Ground-state energy in 8 dimensions of matter with the Gaussian core exp(−4r²)

Identical classical particles lie in 8 dimensions at mean density 1, with the pair energy v(r) = exp(−4r²). Bound e₀, the infimum of the energy per particle e over all periodic configurations, with any cell and any number of particles in it.

Bounds are rounded outwards (lower ones down, upper ones up). Gaps come from the printed bounds.

Write v = s + w with s ≥ 0 and ŵ ≥ 0. This Gaussian has v̂(0) = (π/4)⁴ = 0.3805, less than v(0) = 1, so take s = v and w = 0. Poisson summation gives
e = b + ½ Σ n s(r) + ½ Σ m ŵ(k),
where n is the mean number of partners at distance r, m ≥ 0 is the Bragg intensity at |k| > 0 (1 for each reciprocal vector of a lattice), and transforms use exp(−2πik·x). Both sums are nonnegative, as in Onsager's argument, so e₀ ≥ b = [ŵ(0) − w(0)]/2 = 0.

Crystals, with the nonzero sum taken over all shells and its tail bounded:
crystal | first two r (n) | ½ Σ n s | first two k (m) | e, at most
E₈ | 1.414 (240), 2 (2160) | 0.04038 | 1.414 (240), 2 (2160) | 0.04038
D₈ | 1.297 (112), 1.834 (1136) | 0.067901 | 1.091 (16), 1.542 (368) | 0.06791
D₈* | 1.091 (16), 1.542 (368) | 0.08248 | 1.297 (112), 1.834 (1136) | 0.08248
A₈ | 1.233 (72), 1.743 (756) | 0.0844803 | 1.082 (18), 1.431 (72) | 0.08449
A₈* | 1.082 (18), 1.431 (72) | 0.09789 | 1.233 (72), 1.743 (756) | 0.09789
ℤ⁸ | 1 (16), 1.414 (112) | 0.166753 | 1 (16), 1.414 (112) | 0.16676
Carried to more digits, the first has e ≤ 0.040377181.

The sums can't both be small. For any radial Schwartz function g, Σ n g(r) − Σ m ĝ(k) = ĝ(0) − g(0), so g ≤ s and ĝ ≥ −ŵ give Cohn and Kumar's bound e₀ ≥ b + [ĝ(0) − g(0)]/2. One shell, the same in r and k, satisfies this identity for every cubic in x = πr² times e⁻ˣ if x² − 9x + 15 = 0 and n = m = eˣ/((1/2)x − 1). The larger root is x = 6.791, so r = 1.4703 and n = 371.5. A cubic can thus gain at most (371.5/2)(0.0001757 + 0), which rounds up to 0.0327. With x = πr² and y = πk², the transform takes x, x², x³ times e⁻ˣ to 4 − y, 20 − 10y + y², 120 − 90y + 18y² − y³ times e⁻ʸ. So
g = (0.07644 + 0.01011x + 0.008683x² − 0.001245x³) e⁻ˣ has
ĝ = (0.14114 + 0.01511y − 0.013727y² + 0.001245y³) e⁻ʸ.
Interval arithmetic proves both inequalities for this pair, which gains 0.03235: e₀ ≥ 0.0323.

Optimized polynomials, verified in the same way. Gaps are relative to the upper bound. The shells (uncertified) are the first with a weight over 0.001 in the relaxed optimum, the cheapest n, m ≥ 0 that obey Poisson's formula to that degree. No configuration need have them.
degree | r (n) | k (m) | lower bound | gap | seconds
3 | 1.47 (372) | 1.47 (372) | 0.03263 | 19% | 0.1
7 | 1.425 (262), 2.075 (3546) | 1.425 (262), 2.075 (3546) | 0.03895 | 3.5% | 0.1
11 | 1.417 (245), 2.02 (2488) | 1.417 (245), 2.02 (2488) | 0.040043 | 0.83% | 0.2
19 | 1.414 (240), 2.002 (2187) | 1.414 (240), 2.002 (2187) | 0.0403521 | 0.062% | 0.3
31 | 1.414 (240), 2 (2161) | 1.414 (240), 2 (2161) | 0.040376209 | 0.0024% | 0.5
So 0.040376209 ≤ e₀ ≤ 0.040377181. Cohn, Kumar, Miller, Radchenko and Viazovska proved the E₈ lattice optimal for every Gaussian, so it is the true ground state here.

On the E₈ crystal, the slack n (s − g)/2 or m (ŵ + ĝ)/2 of the last g is shared as under 0.1% at r = 1.414, under 0.1% at r = 2, 0.2% at r = 2.449, under 0.1% at k = 1.414, 0.1% at k = 2, 0.2% at k = 2.449 and 99.5% farther out.

With the g of degree 31, Σ n (s − g) is at most twice the gap of 9.72×10⁻⁷ in any configuration at least as good as the best crystal here. For r ≤ 1.15, s − g ≥ 0.0017, so a particle averages at most 0.0012 partners there, where an ideal gas has 12. For r ≤ 1.25, s − g ≥ 0.00035, so a particle averages at most 0.0056 partners there, where an ideal gas has 24. For 1.55 ≤ r ≤ 1.75, s − g ≥ 8.8×10⁻⁶, so a particle averages at most 0.23 partners there, where an ideal gas has 222.